Concavity in a coupling for the spin-1/2 XXZ model on a strip of four triangles

The bonds ⟨ij⟩ are 1–2, 1–3, 2–3, 2–4, 3–4, 3–5, 4–5, 4–6, 5–6. H = Σ J [Δ SᵢᶻSⱼᶻ − SᵢˣSⱼˣ − SᵢʸSⱼʸ], in the sector whose total Sᶻ is N below its maximum. Bound the lowest eigenvalue E(Δ) over the whole range given, and at its midpoint the ground-state mean O of dH/dΔ, which is Σ J SᵢᶻSⱼᶻ.
  (a) N = 3; J = 4; −3/2 ≤ Δ ≤ 1/2
  (b) N = 3; J = 4; 1 ≤ Δ ≤ 3
  (c) N = 3; J = 4 on 2–3, 4–5, 16 on 1–3, 3–4, 4–6 and 8 elsewhere; 0 ≤ Δ ≤ 2

Bounds are rounded outwards (lower ones down, upper ones up). Percentages come from the rounded numbers as printed.

(a) No off-diagonal element is positive, so by Perron–Frobenius some ground state is nonnegative and has every symmetry. Up to the site permutation (1 6)(2 5)(3 4), and flipping all spins, the amplitudes (with their weights) are ψ₁ on ↓↓↓↑↑↑ (2), ψ₂ on ↓↓↑↓↑↑ (2), ψ₃ on ↓↓↑↑↓↑ (4), ψ₄ on ↓↓↑↑↑↓ (4), ψ₅ on ↓↑↓↑↓↑ (2), ψ₆ on ↓↑↓↑↑↓ (4), ψ₇ on ↓↑↑↓↓↑ (2). The weight w counts the configurations that share an amplitude. H is symmetric for the squared norm Σ wψ², and ⟨H⟩ = Σ wψ(Hψ)/Σ wψ². On the amplitudes, H acts as
  (Hψ)₁ = 3Δψ₁ − 2ψ₂ − 4ψ₃
  (Hψ)₂ = −2ψ₁ − Δψ₂ − 4ψ₃ − 4ψ₄
  (Hψ)₃ = −2ψ₁ − 2ψ₂ − 3Δψ₃ − 2ψ₄ − 2ψ₅ − 2ψ₆ − 2ψ₇
  (Hψ)₄ = −2ψ₂ − 2ψ₃ − Δψ₄ − 4ψ₆ − 2ψ₇
  (Hψ)₅ = −4ψ₃ − Δψ₅ − 4ψ₆ − 2ψ₇
  (Hψ)₆ = −2ψ₃ − 4ψ₄ − 2ψ₅ + (−2 − 3Δ)ψ₆ − 2ψ₇
  (Hψ)₇ = −4ψ₃ − 4ψ₄ − 2ψ₅ − 4ψ₆ − 5Δψ₇

For any positive ψ, the lowest level is a weighted average of the entry-by-entry ratios Hψ/ψ, as the overlap of ψ with that nonnegative ground state shows. So the least ratio is a lower bound (Barta). Barta's bound at the two ends:
  at Δ = −3/2, ψ = (51, 36, 31, 30, 29, 27, 26) gives Hψ = (−851/2, −292, −517/2, −249, −481/2, −449/2, −215) and E ≥ −851/102 ≥ −8.35
  at Δ = 1/2, ψ = (16, 29, 41, 37, 39, 47, 58) gives Hψ = (−198, −717/2, −1027/2, −925/2, −975/2, −1177/2, −723) and E ≥ −1027/82 ≥ −12.53
A minimum of linear functions is concave, so in between E lies above the chord through these bounds: E ≥ −11.485 − 2.09Δ.

The trial state (9, 12, 13, 13, 13, 14, 15) gives
  E ≤ [−1368 − 2928 − 7904 − 7072 − 3588 − 9072 − 5580 + (486 − 288 − 2028 − 676 − 338 − 2352 − 2250)Δ]/(162 + 288 + 676 + 676 + 338 + 784 + 450) = (−37512 − 7446Δ)/3374,
so −10.440 ≤ E(−1/2) ≤ −10.01. The midpoint's ground state is a trial state at both ends, so E(midpoint ± s) ≤ E(midpoint) ± sO. Thus (−12.53 + 10.01) ≤ O ≤ (−10.01 + 8.35), or −2.520 ≤ O ≤ −1.660. Numerically (uncertified) E(−1/2) ≈ −10.016 and O ≈ −2.222, so the range is 39% of |O|.

(b) Now
  (Hψ)₁ = 3Δψ₁ − 2ψ₂ − 4ψ₃
  (Hψ)₂ = −2ψ₁ − Δψ₂ − 4ψ₃ − 4ψ₄
  (Hψ)₃ = −2ψ₁ − 2ψ₂ − 3Δψ₃ − 2ψ₄ − 2ψ₅ − 2ψ₆ − 2ψ₇
  (Hψ)₄ = −2ψ₂ − 2ψ₃ − Δψ₄ − 4ψ₆ − 2ψ₇
  (Hψ)₅ = −4ψ₃ − Δψ₅ − 4ψ₆ − 2ψ₇
  (Hψ)₆ = −2ψ₃ − 4ψ₄ − 2ψ₅ + (−2 − 3Δ)ψ₆ − 2ψ₇
  (Hψ)₇ = −4ψ₃ − 4ψ₄ − 2ψ₅ − 4ψ₆ − 5Δψ₇

Barta's bound at the two ends:
  at Δ = 1, ψ = (11, 22, 35, 30, 32, 41, 55) gives Hψ = (−151, −304, −487, −418, −446, −569, −763) and E ≥ −223/16 ≥ −13.94
  at Δ = 3, ψ = (4, 9, 21, 15, 17, 25, 51) gives Hψ = (−66, −179, −431, −307, −337, −513, −1043) and E ≥ −431/21 ≥ −20.53
The chord gives E ≥ −10.645 − 3.295Δ.

The trial state (2, 4, 8, 6, 7, 9, 15) gives
  E ≤ [−160 − 480 − 2752 − 2160 − 1372 − 3672 − 3180 + (24 − 32 − 768 − 144 − 98 − 972 − 2250)Δ]/(8 + 32 + 256 + 144 + 98 + 324 + 450) = (−13776 − 4240Δ)/1312,
so −17.235 ≤ E(2) ≤ −16.96. The ends then give (−20.53 + 16.96) ≤ O ≤ (−16.96 + 13.94), or −3.570 ≤ O ≤ −3.020. Numerically E(2) ≈ −16.975 and O ≈ −3.269, so the range is 17% of |O|.

(c) Now
  (Hψ)₁ = 6Δψ₁ − 8ψ₂ − 8ψ₃
  (Hψ)₂ = −8ψ₁ − 6Δψ₂ − 4ψ₃ − 16ψ₄
  (Hψ)₃ = −4ψ₁ − 2ψ₂ − 2Δψ₃ − 4ψ₄ − 2ψ₅ − 8ψ₆ − 4ψ₇
  (Hψ)₄ = −8ψ₂ − 4ψ₃ − 4Δψ₄ − 6ψ₆ − 8ψ₇
  (Hψ)₅ = −4ψ₃ + 2Δψ₅ − 8ψ₆ − 8ψ₇
  (Hψ)₆ = −8ψ₃ − 6ψ₄ − 4ψ₅ + (−8 − 8Δ)ψ₆ − 4ψ₇
  (Hψ)₇ = −8ψ₃ − 16ψ₄ − 8ψ₅ − 8ψ₆ − 18Δψ₇

Barta's bound at the two ends:
  at Δ = 0, ψ = (21, 36, 36, 42, 35, 46, 58) gives Hψ = (−576, −984, −994, −1172, −976, −1280, −1608) and E ≥ −586/21 ≥ −27.91
  at Δ = 2, ψ = (4, 11, 13, 19, 14, 22, 60) gives Hψ = (−144, −520, −610, −904, −652, −1042, −2856) and E ≥ −238/5 = −47.6
The chord gives E ≥ −27.91 − 9.845Δ.

The trial state (2, 5, 5, 7, 5, 8, 14) gives
  E ≤ [−320 − 1480 − 3520 − 6160 − 1960 − 7104 − 7168 + (48 − 300 − 200 − 784 + 100 − 2048 − 7056)Δ]/(8 + 50 + 100 + 196 + 50 + 256 + 392) = (−27712 − 10240Δ)/1052,
so −37.755 ≤ E(1) ≤ −36.07. The ends then give (−47.6 + 36.07) ≤ O ≤ (−36.07 + 27.91), or −11.530 ≤ O ≤ −8.160. Numerically E(1) ≈ −36.086 and O ≈ −9.788, so the range is 34% of |O|.